Elementary eigenfunctions of BLi⁷⁺ at E = −1/2

An electron in ℝ³ has H = −½Δ − 5/r_A − 3/r_B in atomic units, with A and B fixed R apart. In ξ = (r_A+r_B)/R and η = (r_B−r_A)/R, some eigenfunctions are an exponential times a polynomial. At which distances does that happen for axial angular momentum 0 and energy −1/2? Which levels are these, and what bounds follow at other R?

Bounds are rounded outwards (lower ones down, upper ones up). Slacks come from the printed bounds.

Put p = (1/2)R and ψ = f(ξ)g(η). Then 2r_Ar_B(H + 1/2) acts on fg as X + Y, where
X = −(ξ²−1)∂² − 2ξ∂ + p²(ξ²−1) − 16pξ and Y = −(1−η²)∂² + 2η∂ + p²(1−η²) − 4pη,
the last coefficients being R times the charges' sum 8 and difference 2. A solution needs Xf = αf and Yg = −αg. With s = ξ − 1, X acts as follows on the powers of s that multiply e^(−ps):
1 → −14p − 14ps,
s → −2 + (−10p − 2)s − 12ps²,
s² → −8s + (−6p − 6)s² − 10ps³,
s³ → −18s² + (−2p − 12)s³ − 8ps⁴,
s⁴ → −32s³ + (2p − 20)s⁴ − 6ps⁵,
s⁵ → −50s⁴ + (6p − 30)s⁵ − 4ps⁶,
s⁶ → −72s⁵ + (10p − 42)s⁶ − 2ps⁷,
s⁷ → −98s⁶ + (14p − 56)s⁷.
So it keeps polynomials of degree 7. In w = −η − 1, −Y has the same form, and keeps those of degree 1:
1 → −2p − 2pw,
w → −2 + (2p − 2)w.

The leading minors of α minus the first tridiagonal matrix begin
α + 14p,
α² + 24pα + 2α + 140p²,
α³ + 30pα² + 8α² + 284p²α + 60pα + 12α + 840p³ − 504p²,
α⁴ + 32pα³ + 20α³ + 344p²α² + 256pα² + 108α² + 1408p³α − 1296p²α + 384pα + 144α + 1680p⁴ − 16128p³ − 6048p².
The leading minors of α minus the second tridiagonal matrix are
α + 2p,
α² + 2α − 4p².
Eliminating α, the two determinants share a root, for p ≠ 0, exactly when 1024p¹⁰ − 90128p⁸ + 2201560p⁶ − 12390105p⁴ + 16581600p² − 3472875 = 0. That has 5 positive roots. The zeros of f on ξ > 1 and of g on |η| < 1 then say which level it is, by Sturm's theorem, and it is named after its united-atom limit.

p ≈ 0.5063, R₀ in [1.0125, 1.0126], α ≈ −2.42: f ≈ (ξ+0.73)(ξ−1.51)(ξ−3.13)(ξ−5.62)(ξ−9.06)(ξ−13.76)(ξ−20.57)e^(−pξ) has 6 nodes and g ≈ (η−0.42)e^(pη) has one node, so this is 8pσ.
p ≈ 1.253, R₀ in [2.5061, 2.5062], α ≈ 1.70: f ≈ (ξ+0.84)(ξ−1.13)(ξ−1.68)(ξ−2.62)(ξ−3.98)(ξ−5.86)(ξ−8.59)e^(−pξ) has 6 nodes and g ≈ (η+1.48)e^(pη) has no node, so this is 7sσ.
p ≈ 2.328, R₀ in [4.6567, 4.6568], α ≈ −5.76: f ≈ (ξ+0.93)(ξ+0.62)(ξ−1.09)(ξ−1.47)(ξ−2.13)(ξ−3.10)(ξ−4.55)e^(−pξ) has 5 nodes and g ≈ (η−0.81)e^(pη) has one node, so this is 7pσ.
p ≈ 5.624, R₀ in [11.248, 11.249], α ≈ 10.29: f ≈ (ξ+0.96)(ξ+0.79)(ξ−1.03)(ξ−1.15)(ξ−1.39)(ξ−1.75)(ξ−2.32)e^(−pξ) has 5 nodes and g ≈ (η+1.09)e^(pη) has no node, so this is 6sσ.
p ≈ 7.010, R₀ in [14.019, 14.02], α ≈ −15.06: f ≈ (ξ+0.98)(ξ+0.88)(ξ+0.66)(ξ−1.03)(ξ−1.16)(ξ−1.41)(ξ−1.83)e^(−pξ) has 4 nodes and g ≈ (η−0.93)e^(pη) has one node, so this is 6pσ.

By the virial theorem the product RE falls along a level as R grows. So (−1/2)R₀/R is a lower bound at every R < R₀, and an upper bound at every R > R₀. Here it is beside enclosures from long Laguerre and Legendre series with proved tails, the slack being its distance from their nearer end:
level | R | bound | enclosure | slack/(−E)
8pσ | 1 | E ≥ −0.5063 | [−0.5006, −0.5005] | 1.1%
8pσ | 1.1 | E ≤ −0.4602 | [−0.4961, −0.4960] | 7.2%
7sσ | 2.4 | E ≥ −0.5222 | [−0.5032, −0.5031] | 3.8%
7sσ | 2.6 | E ≤ −0.4819 | [−0.4974, −0.4973] | 3.1%
7pσ | 4.5 | E ≥ −0.5175 | [−0.5039, −0.5038] | 2.7%
7pσ | 5 | E ≤ −0.4656 | [−0.4922, −0.4921] | 5.4%
6sσ | 11 | E ≥ −0.5114 | [−0.5021, −0.5020] | 1.9%
6sσ | 12 | E ≤ −0.4686 | [−0.4941, −0.4940] | 5.1%
6pσ | 13 | E ≥ −0.5393 | [−0.5085, −0.5084] | 6.1%
6pσ | 15 | E ≤ −0.4673 | [−0.4927, −0.4926] | 5.1%